Slicing a valley into transverse oscillators

(a) A particle in two dimensions has H = −∇² + V with V = x⁴/2 + x²/2 + 9x²y² (ħ²/2m = 1). E₀ is its lowest energy. Bound E₀ from below by solving for y at fixed x, and from above by a trial state.
(b) As in (a), with V = x⁴ + x²/2 + 9x²y².
(c) As in (a), with V = 4x⁴ + x²/2 + 9x²y².

Bounds are rounded outwards (lower ones down, upper ones up). Gaps and percentages come from the rounded numbers as printed.

(a) At fixed x the y oscillator has energy at least 3|x|. So E₀ is at least the lowest level of a particle on the line, for which now V = x⁴/2 + x²/2 + 3x on x > 0, reflected evenly. Its ground state is even, so work on x > 0. For real W(x), integrating ‖ψ′ + Wψ‖² by parts gives H = A†A + U, with A = d/dx + W and U = V + W′ − W² (W(0) = 0 leaves no boundary term). As A†A ≥ 0, E₀ ≥ inf U, and a number lies under U if the difference can be written with no negative term.

With W = ax, U = x⁴/2 + (1/2 − a²)x² + 3x + a, and inf U is largest near a = 1.90. For W = 9x/5,
  W′ = 9/5 and W² = 81x²/25
  U = x⁴/2 − 137x²/50 + 3x + 9/5
  U − 9/5 = x⁴/2 − 137x²/50 + 3x = x(x − 3/2)²(x/2 + 4/3) + x³/6 + 27x²/200 ≥ 0
so E₀ ≥ 9/5 = 1.8.

With W = bx² + ax, U = (1/2 − b²)x⁴ − 2abx³ + (1/2 − a²)x² + (2b + 3)x + a, and inf U is largest near a = 2.23 and b = −0.642. For W = 9x/4 − 5x²/8,
  W′ = 9/4 − 5x/4 and W² = 25x⁴/64 − 45x³/16 + 81x²/16
  U = 7x⁴/64 + 45x³/16 − 73x²/16 + 7x/4 + 9/4
  U − 11/5 = 7x⁴/64 + 45x³/16 − 73x²/16 + 7x/4 + 1/20 = (x − 4/5)²(7x²/64 + 239x/80 + 11/200) + (37/400)(x − 2/5)² ≥ 0
so E₀ ≥ 11/5 = 2.2.

Upper bound, in the plane. Under ψ², let x and y be independent Gaussians with variances α and β, and means 0. The Gaussian has ⟨H⟩ = 1/(4α) + 1/(4β) + 3α²/2 + α/2 + 9αβ, and α = 1/4 and β = 1/3 give E₀ ≤ 1 + 3/4 + 7/32 + 3/4 = 87/32 < 2.72.

So 2.20 ≤ E₀ ≤ 2.72, a gap of 20% of the zero-point energy. Numerically (uncertified) E₀ ≈ 2.598. On the same scale the lower bounds 1.80 and 2.20 miss it by 31% and 15%, and the upper by 4.7%. The problem on the line has its level near 2.412, so slicing causes 47% of the best lower bound's miss.

(b) At fixed x the y oscillator has energy at least 3|x|. So E₀ is at least the lowest level of a particle on the line, for which now V = x⁴ + x²/2 + 3x on x > 0, reflected evenly.

With W = ax, U = x⁴ + (1/2 − a²)x² + 3x + a, and inf U is largest near a = 2.11. For W = 21x/10,
  W′ = 21/10 and W² = 441x²/100
  U = x⁴ − 391x²/100 + 3x + 21/10
  U − 25/12 = x⁴ − 391x²/100 + 3x + 1/60 = x(x − 23/20)²(x + 23/10) + (23/400)(x − 1/2)² + 63x/4000 + 11/4800 ≥ 0
so E₀ ≥ 25/12 > 2.08.

With W = bx² + ax, U = (1 − b²)x⁴ − 2abx³ + (1/2 − a²)x² + (2b + 3)x + a, and inf U is largest near a = 2.31 and b = −0.559. For W = 7x/3 − 2x²/3,
  W′ = 7/3 − 4x/3 and W² = 4x⁴/9 − 28x³/9 + 49x²/9
  U = 5x⁴/9 + 28x³/9 − 89x²/18 + 5x/3 + 7/3
  U − 56/25 = 5x⁴/9 + 28x³/9 − 89x²/18 + 5x/3 + 7/75 = (x − 7/10)²(5x²/9 + 35x/9 + 4/21) + 47x²/1260 + x/36 ≥ 0
so E₀ ≥ 56/25 = 2.24.

Upper bound, in the plane. The Gaussian has ⟨H⟩ = 1/(4α) + 1/(4β) + 3α² + α/2 + 9αβ, and α = 1/5 and β = 2/5 give E₀ ≤ 5/4 + 5/8 + 11/50 + 18/25 = 563/200 < 2.82.

So 2.24 ≤ E₀ ≤ 2.82, a gap of 22% of the zero-point energy. Numerically (uncertified) E₀ ≈ 2.691. On the same scale the lower bounds 2.08 and 2.24 miss it by 23% and 17%, and the upper by 4.8%. The problem on the line has its level near 2.506, so slicing causes 41% of the best lower bound's miss.

(c) At fixed x the y oscillator has energy at least 3|x|. So E₀ is at least the lowest level of a particle on the line, for which now V = 4x⁴ + x²/2 + 3x on x > 0, reflected evenly.

With W = ax, U = 4x⁴ + (1/2 − a²)x² + 3x + a, and inf U is largest near a = 2.60. For W = 13x/5,
  W′ = 13/5 and W² = 169x²/25
  U = 4x⁴ − 313x²/50 + 3x + 13/5
  U − 4043/1600 = 4x⁴ − 313x²/50 + 3x + 117/1600 = (x − 3/4)²(4x² + 6x + 1/100) + (12/25)(x − 3/8)² ≥ 0
so E₀ ≥ 4043/1600 > 2.52.

Upper bound, in the plane. The Gaussian has ⟨H⟩ = 1/(4α) + 1/(4β) + 12α² + α/2 + 9αβ, and α = 3/16 and β = 3/8 give E₀ ≤ 4/3 + 2/3 + 33/64 + 81/128 = 403/128 < 3.15.

So 2.52 ≤ E₀ ≤ 3.15, a gap of 21% of the zero-point energy. Numerically (uncertified) E₀ ≈ 3.056. On the same scale the lower bound misses it by 18%, and the upper by 3.1%. The problem on the line has its level near 2.876, so slicing causes 34% of the best lower bound's miss.